Is HAgF⁻ linear or bent?

Let ρ be the departure of the H–Ag–F angle of HAgF⁻ from 180°, in radians, and model the bend as motion in a whole plane with radius ρ. In cm⁻¹,

H = −6.66∇² + V, V = 7903ρ² − 2456ρ⁴ + 695ρ⁶.

V was fitted to CCSD(T)/def2-TZVPPD energies along a relaxed scan to ρ = 0.8 (rms error 0.5 cm⁻¹), and K = 6.66 comes from the mass-weighted length of that path's inner part; the rounded numbers define H. Its levels E(n, ℓ) have n radial nodes and angular momentum ℓ. Bound γ = 1 − 4[E(0,1) − E(0,0)]/[E(1,0) − E(0,0)], which is −1 for a harmonic linear molecule and +1 for a rigidly bent one. All claims are about this model, not about experiment.

Bounds, including derived ones, are rounded outwards (lower ones down, upper ones up). Slacks come from the printed numbers.

V is lowest at 180°, with harmonic quantum 2√(6.66·7903) = 458.8. Put t = ρ². The uncertainty relation in sector ℓ is ⟨−∇²⟩⟨t⟩ ≥ (ℓ + 1)², so a line under V(t) gives a bound. V exceeds its tangent at t = b by (−2456 + 1390b + 695t)(t − b)², which is nonnegative only for b ≥ 1.76. For ℓ = 0, b = 1.767 gives −0.41 + 2√(6.66·5733.4686), so E(0,0) ≥ 390. For ℓ = 1, b = 1.767 gives −0.41 + 4√(6.66·5733.4686), so E(0,1) ≥ 781. For ℓ = 2, b = 1.767 gives −0.41 + 6√(6.66·5733.4686), so E(0,2) ≥ 1172.

From above, the radial function ρ^p exp(−kt) has ⟨tʲ⟩ = (p + 1)…(p + j)/(2k)ʲ and kinetic energy 2Kk(1 + ℓ²/p), or 2Kk at ℓ = 0. For ℓ = 0, p = 0 and k = 16.9 give kinetic energy 225.10800 and ⟨V⟩ = 233.81657 − 4.29957 + 0.10799, so E(0,0) ≤ 454.7330. For ℓ = 1, p = 1 and k = 16.8 give kinetic energy 447.5520 and ⟨V⟩ = 470.4167 − 13.0527 + 0.4397, so E(0,1) ≤ 905.356. For ℓ = 2, p = 2 and k = 16.6 give kinetic energy 663.3360 and ⟨V⟩ = 714.1265 − 26.7383 + 1.1395, so E(0,2) ≤ 1351.864.

Barta's bound, the least local energy Hψ/ψ of a nodeless radial function, can follow the shape of V. The function exp(−4.56116t)(1 + 0.212t)^(−59) has local energy

(454.722 + 192.79t + 20.9309t² − 16.0606t³ + 184.298t⁴ + 31.2361t⁵)/(1 + 0.212t)²,

which dips to 454.72218 at t = 0.042. The table gives its minimum, checked by Sturm's theorem, and each bound's slack, which is its distance to the opposite bound in the last row of the final table, relative to the zero-point energy 454.7.

ℓ | Barta's function | bound | slack | slack of the tangent | slack from above
0 | exp(−4.56116t)(1 + 0.212t)^(−59) | 454.7221 | 0.00039% | 14% | 0.0020%
1 | ρ exp(−11.248t)(1 + 0.52t)^(−11) | 904.0 | 0.29% | 27% | 0.0064%
2 | ρ² exp(−9.575t)(1 + 0.387t)^(−19) | 1351.51 | 0.066% | 40% | 0.012%

E(1,0) has a node, so Barta's bound does not reach it. Write V = −2913.68 + 7188ρ² + (602 + 695ρ²)(ρ² − 2.2)², and replace the square of R = ρ² − 2.2 by RPR ≤ R², where P projects on N states of the oscillator in front (and likewise for ρR, with ρ times those states), as Bazley and Fox do. That lowers every level and leaves a finite matrix. With Ritz values from above, in N + 2 states:

N | E(0,0) | E(0,1) | E(0,2) | E(1,0) | γ | time
1 | [−1511, 455] | [−1079, 906] | [−647, 1352] | [−726, 1348] | no bound | 10 ms
2 | [−561, 455] | [−134, 906] | [294, 1352] | [149, 1348] | no bound | 10 ms
3 | [375, 455] | [799, 906] | [1224, 1352] | [454, 1348] | no bound | 10 ms
4 | [454.72384, 454.72386] | [905.32693, 905.32696] | [1351.8108, 1351.8109] | [1299, 1348] | [−1.14, −1.01] | 10 ms
5 | [454.72384, 454.72386] | [905.32695, 905.32696] | [1351.8108, 1351.8109] | [1347.7480, 1347.7482] | [−1.01833, −1.01832] | 20 ms

So in this model HAgF⁻ is close to the linear limit. E(1,0) − E(0,2), which is zero for an oscillator, lies in [−4.0629, −4.0626].

Gaps and ratios use the printed bounds unless stated. Intermediate decimals and uncertified values are each rounded from full precision. The verdict uses the row N = 5.